Adsorbed layer on the rectangular lattice, with V₁, V₂, V₅ and Y

The infinite rectangular lattice consists of the integer points (x, y), with metric R² = x² + 2y². Each site has an occupation n = 0 or 1, and H = Σ V nᵢnⱼ + Σ Y nᵢnⱼnₖnₗ, counting each pair once, with couplings labelled by symmetry class. The particles model adatoms on the hollow sites of an fcc(110) face, ignoring any lower symmetry of the substrate. Y acts on every image of the rectangle (0,0), (1,0), (0,1), (1,1) (1 per site).

class | R² | example | pairs per site
1 | 1 | (0,0) to (1,0) | 1
2 | 2 | (0,0) to (0,1) | 1
5 | 6 | (0,0) to (2,1) | 2

Bound the least energy per site E₀ at each coverage θ from 0 to 1, for (V₁, V₂, V₅, Y) = (8, −5, 2, −1), (10, 11, 1, 2), (8, −4, 9, 3), (4, −2, 1, 1), (5, −3, 1, 1), (5, −2, 3, 3), (12, 6, −1, 1), (3, 1, −1, −1), (3, 1, −3, 1) and (10, 9, −7, −2).

With spatial averages θ = ⟨n⟩, P = ⟨nᵢnⱼ⟩ and U = ⟨nᵢnⱼnₖnₗ⟩, the energy per site is E = V₁P₁ + V₂P₂ + 2V₅P₅ + YU. An inequality that holds in every state of a small cluster can be averaged over all the cluster's symmetry images. That makes it a linear constraint on these moments in any configuration, periodic or not. Below, a, b, c, … are the values on a cluster's sites, in order, and brackets give the classes of their pairs. Coexisting domains of two structures attain the chord between their points (θ, E). Kanamori's method proves a chord to be E₀ by writing E minus the chord as a sum of nonnegative terms.

For (8, −5, 2, −1), E = 8P₁ − 5P₂ + 4P₅ − U. A search of periodic cells suggests these structures, with moments (θ, P₁, P₂, P₅, U):
I: the empty lattice; (0, 0, 0, 0, 0); E = 0
II: particles only where x ≡ 0 mod 3 (3-site cell); (1/3, 0, 1/3, 0, 0); E = −5/3
III: particles only where x ≡ 0, 1 mod 4 (4-site cell); (1/2, 1/4, 1/2, 0, 1/4); E = −3/4
IV: vacancies only where x ≡ 0 mod 3 (3-site cell); (2/3, 1/3, 2/3, 1/3, 1/3); E = 1/3
V: the full lattice; (1, 1, 1, 1, 1); E = 6

On the pair a (0,0), b (0,1) [in class 2], L₁ = ⟨b(1−a)⟩ = θ − P₂ ≥ 0.
On the rectangle a (0,0), b (1,0), c (0,1), d (1,1) [ab, cd in class 1; abcd in U], ⟨cd(1−b) + ab(1−d) + abd(1−c) + bcd(1−a)⟩ = 2P₁ − 2U, so L₂ = P₁ − U ≥ 0.
Chord I–II is exact, as E + 5θ = 5L₁ + L₂ + 7P₁ + 4P₅ ≥ 0.
On the parallelogram a (0,1), b (0,0), c (−1,0), d (1,1) [bc, da in class 1; ab in 2; cd in 5], one of a = b, b ≠ c, c ≠ d, d ≠ a must fail. Their failure rates obey (2θ − 2P₂) + 2(1 − 2θ + 2P₁) + (1 − 2θ + 2P₅) ≥ 1, or L₃ = 1 − 2θ + 2P₁ − P₂ + P₅ ≥ 0.
Chord II–III is exact, as E − ((11/2)θ − 7/2) = (3/2)L₁ + L₂ + (7/2)L₃ + (1/2)P₅ ≥ 0.
On (0,0), (2,1) [in class 5], L₄ = ⟨(1−a)(1−b)⟩ = 1 − 2θ + P₅ ≥ 0.
Chord III–IV is exact, as E − ((13/2)θ − 4) = (3/2)L₁ + L₂ + (7/2)L₃ + (1/2)L₄ ≥ 0.
On (0,0), (1,0) [in class 1], L₅ = ⟨(1−a)(1−b)⟩ = 1 − 2θ + P₁ ≥ 0.
Chord IV–V is exact, as E − (17θ − 11) = 5L₁ + L₂ + 4L₄ + 7L₅ ≥ 0.

So at chemical potential μ the ground state has θ = 1/3 for −5 < μ < 11/2, θ = 1/2 for 11/2 < μ < 13/2 and θ = 2/3 for 13/2 < μ < 17. A linear program at fixed θ also bounds E₀, starting from the range that the one-site moment leaves each term alone (Fréchet's inequalities). The table gives its bound at the θ of II, III and IV as larger clusters are admitted, and the worst gap there, relative to the 209/81 by which IV beats a random arrangement with the same θ, which has E = 236/81.

θ | 1/3 | 1/2 | 2/3 | gap
each term alone (Fréchet) | −2 | −3 | 0 | 87%
plus L on ≤ 4 sites | −5/3 | −3/4 | 1/3 | 0

For (10, 11, 1, 2), E = 10P₁ + 11P₂ + 2P₅ + 2U. The candidates are:
I: θ = 0, E = 0
VI: particles only where x + y ≡ 0 mod 2 (2-site cell); (1/2, 0, 0, 0, 0); E = 0
VII: vacancies only where 2x + y ≡ 0 mod 4 (4-site cell); (3/4, 1/2, 1/2, 1/2, 0); E = 23/2
V: θ = 1, E = 25

Chord I–VI is exact, as E = 10P₁ + 11P₂ + 2P₅ + 2U ≥ 0.
On the sites of L₁, L₆ = ⟨(1−a)(1−b)⟩ = 1 − 2θ + P₂ ≥ 0.
Chord VI–VII is exact, as E − (46θ − 23) = 2L₄ + 10L₅ + 11L₆ + 2U ≥ 0.
On the rectangle a (0,0), b (1,0), c (0,1), d (1,1), add these lines, whose means follow the arrows:
  a + b + c + d → 4θ
  −(ab + cd) → −2P₁
  −2(ac + bd) → −4P₂
  2abcd → 2U
Over 2⁴ states the least sum is 0, so L₇ = 2θ − P₁ − 2P₂ + U ≥ 0.
Chord VII–V is exact, as E − (54θ − 29) = 2L₄ + 12L₅ + 15L₆ + 2L₇ ≥ 0.
So θ = 1/2 for 0 < μ < 46 and θ = 3/4 for 46 < μ < 54.

For (8, −4, 9, 3), E = 8P₁ − 4P₂ + 18P₅ + 3U. The candidates are:
I: θ = 0, E = 0
II: θ = 1/3, E = −4/3
VI: θ = 1/2, E = 0
IV: θ = 2/3, E = 7
VII: θ = 3/4, E = 11
V: θ = 1, E = 25

Chord I–II is exact, as E + 4θ = 4L₁ + 8P₁ + 18P₅ + 3U ≥ 0.
Chord II–VI is exact, as E − (8θ − 4) = 4L₃ + 14P₅ + 3U ≥ 0.
On a (0,0), b (1,0), c (2,0), d (0,1), e (1,1), add:
  a − (b + d + e) − 2c → −4θ
  bc + de → 2P₁
  −ad → −P₂
  cd → P₅
  ce − ae → 0, in a further class 3, with R² = 3
  abde → U
Over 2⁵ states the least sum is −2, so L₈ = 2 − 4θ + 2P₁ − P₂ + P₅ + U ≥ 0.
Chord VI–IV is exact, as E − (42θ − 21) = L₃ + 14L₄ + 3L₈ ≥ 0.
Chord IV–VII is exact, as E − (48θ − 25) = 16L₄ + 5L₅ + L₇ + 2L₈ ≥ 0.
Chord VII–V is exact, as E − (56θ − 31) = 18L₄ + 11L₅ + 2L₆ + 3L₇ ≥ 0.
So θ = 1/3 for −4 < μ < 8, θ = 1/2 for 8 < μ < 42, θ = 2/3 for 42 < μ < 48 and θ = 3/4 for 48 < μ < 56. At θ = 1/2 the linear program's bound, with Fréchet's inequalities always kept, drops from 0 to −1/6 without L₃. No other single L matters there.

For (4, −2, 1, 1), E = 4P₁ − 2P₂ + 2P₅ + U. The candidates are:
I: θ = 0, E = 0
II: θ = 1/3, E = −2/3
VI: θ = 1/2, E = 0
IV: θ = 2/3, E = 1
V: θ = 1, E = 5

Chord I–II is exact, as E + 2θ = 2L₁ + 4P₁ + 2P₅ + U ≥ 0.
Chord II–VI is exact, as E − (4θ − 2) = 2L₃ + U ≥ 0.
Chord VI–IV is exact, as E − (6θ − 3) = L₃ + L₈ ≥ 0.
Chord IV–V is exact, as E − (12θ − 7) = 2L₄ + 5L₅ + L₇ ≥ 0.
So θ = 1/3 for −2 < μ < 4, θ = 1/2 for 4 < μ < 6 and θ = 2/3 for 6 < μ < 12.

For (5, −3, 1, 1), E = 5P₁ − 3P₂ + 2P₅ + U. The candidates are:
I: θ = 0, E = 0
II: θ = 1/3, E = −1
VIII: particles only where x ≡ 0 mod 2 (2-site cell); (1/2, 0, 1/2, 1/2, 0); E = −1/2
IV: θ = 2/3, E = 2/3
V: θ = 1, E = 5

Chord I–II is exact, as E + 3θ = 3L₁ + 5P₁ + 2P₅ + U ≥ 0.
Chord II–VIII is exact, as E − (3θ − 2) = L₁ + 2L₃ + P₁ + U ≥ 0.
Chord VIII–IV is exact, as E − (7θ − 4) = (3/2)L₃ + (3/2)L₅ + (1/2)L₇ + (1/2)L₈ ≥ 0.
Chord IV–V is exact, as E − (13θ − 8) = (1/2)L₂ + 2L₄ + 6L₅ + (3/2)L₇ ≥ 0.
So θ = 1/3 for −3 < μ < 3, θ = 1/2 for 3 < μ < 7 and θ = 2/3 for 7 < μ < 13.

For (5, −2, 3, 3), E = 5P₁ − 2P₂ + 6P₅ + 3U. The candidates are:
I: θ = 0, E = 0
II: θ = 1/3, E = −2/3
VI: θ = 1/2, E = 0
VII: θ = 3/4, E = 9/2
V: θ = 1, E = 12

Chord I–II is exact, as E + 2θ = 2L₁ + 5P₁ + 6P₅ + 3U ≥ 0.
Chord II–VI is exact, as E − (4θ − 2) = 2L₃ + P₁ + 4P₅ + 3U ≥ 0.
Chord VI–VII is exact, as E − (18θ − 9) = 4L₄ + L₅ + 2L₈ + U ≥ 0.
Chord VII–V is exact, as E − (30θ − 18) = 6L₄ + 8L₅ + 4L₆ + 3L₇ ≥ 0.
So θ = 1/3 for −2 < μ < 4, θ = 1/2 for 4 < μ < 18 and θ = 3/4 for 18 < μ < 30.

For (12, 6, −1, 1), E = 12P₁ + 6P₂ − 2P₅ + U. The candidates are:
I: θ = 0, E = 0
IX: particles only where x + 2y ≡ 0 mod 4 (4-site cell); (1/4, 0, 0, 1/4, 0); E = −1/2
VI: θ = 1/2, E = 0
X: vacancies only where x + 2y ≡ 0 mod 4 (4-site cell); (3/4, 1/2, 1/2, 3/4, 0); E = 15/2
V: θ = 1, E = 17

On the sites of L₄, L₉ = ⟨b(1−a)⟩ = θ − P₅ ≥ 0.
Chord I–IX is exact, as E + 2θ = 2L₉ + 12P₁ + 6P₂ + U ≥ 0.
On the sites of L₈, add:
  d − (a + b + e) → −2θ
  2bc + ab + de → 4P₁
  ad + be → 2P₂
  −2cd → −2P₅
  ae − bd → 0, in class 3
  −3abde → −3U
Over 2⁵ states the least sum is −1, so L₁₀ = 1 − 2θ + 4P₁ + 2P₂ − 2P₅ − 3U ≥ 0.
Chord IX–VI is exact, as E − (2θ − 1) = L₁₀ + 8P₁ + 4P₂ + 4U ≥ 0.
On the sites of L₈, add:
  −2(a + b + e) → −6θ
  2bc + ab + de → 4P₁
  ad + be → 2P₂
  −2cd → −2P₅
  ae − bd → 0, in class 3
  −abde → −U
Over 2⁵ states the least sum is −3, so L₁₁ = 3 − 6θ + 4P₁ + 2P₂ − 2P₅ − U ≥ 0.
Chord VI–X is exact, as E − (30θ − 15) = 8L₅ + 4L₆ + L₁₁ + 2U ≥ 0.
Chord X–V is exact, as E − (38θ − 21) = 13L₅ + 8L₆ + L₇ + 2L₉ ≥ 0.
So θ = 1/4 for −2 < μ < 2, θ = 1/2 for 2 < μ < 30 and θ = 3/4 for 30 < μ < 38.

For (3, 1, −1, −1), E = 3P₁ + P₂ − 2P₅ − U. The candidates are:
I: θ = 0, E = 0
IX: θ = 1/4, E = −1/2
VIII: θ = 1/2, E = −1/2
V: θ = 1, E = 1

Chord I–IX is exact, as E + 2θ = L₂ + 2L₉ + 2P₁ + P₂ ≥ 0.
Chord IX–VIII is exact, as E + 1/2 = L₉ + (1/2)L₁₀ + P₁ + (1/2)U ≥ 0.
Chord VIII–V is exact, as E − (3θ − 2) = L₅ + L₉ + (1/4)L₁₀ + (1/4)L₁₁ ≥ 0.
So θ = 1/4 for −2 < μ < 0 and θ = 1/2 for 0 < μ < 3.

For (3, 1, −3, 1), E = 3P₁ + P₂ − 6P₅ + U. The candidates are:
I: θ = 0, E = 0
IX: θ = 1/4, E = −3/2
VIII: θ = 1/2, E = −5/2
X: θ = 3/4, E = −5/2
V: θ = 1, E = −1

Chord I–IX is exact, as E + 6θ = 6L₉ + 3P₁ + P₂ + U ≥ 0.
Chord IX–VIII is exact, as E − (−4θ − 1/2) = 5L₉ + (1/2)L₁₀ + P₁ + (5/2)U ≥ 0.
Chord VIII–X is exact, as E + 5/2 = L₅ + 5L₉ + (1/2)L₁₁ + (3/2)U ≥ 0.
Chord X–V is exact, as E − (6θ − 7) = 4L₅ + 3L₆ + L₇ + 6L₉ ≥ 0.
So θ = 1/4 for −6 < μ < −4, θ = 1/2 for −4 < μ < 0 and θ = 3/4 for 0 < μ < 6.

For (10, 9, −7, −2), E = 10P₁ + 9P₂ − 14P₅ − 2U. The candidates are:
I: θ = 0, E = 0
IX: θ = 1/4, E = −7/2
XI: particles only where x + 2y ≡ 0, 1 mod 4 (4-site cell); (1/2, 1/4, 0, 1/2, 0); E = −9/2
X: θ = 3/4, E = −1
V: θ = 1, E = 3

Chord I–IX is exact, as E + 14θ = 2L₂ + 14L₉ + 8P₁ + 9P₂ ≥ 0.
Chord IX–XI is exact, as E − (−4θ − 5/2) = 9L₉ + (5/2)L₁₀ + 4P₂ + (11/2)U ≥ 0.
Chord XI–X is exact, as E − (14θ − 23/2) = 4L₆ + 9L₉ + (5/2)L₁₁ + (1/2)U ≥ 0.
Chord X–V is exact, as E − (16θ − 13) = 2L₅ + 5L₆ + 10L₉ + 2L₁₁ ≥ 0.
So θ = 1/4 for −14 < μ < −4, θ = 1/2 for −4 < μ < 14 and θ = 3/4 for 14 < μ < 16.

The searches whose results were kept took 0.5 s.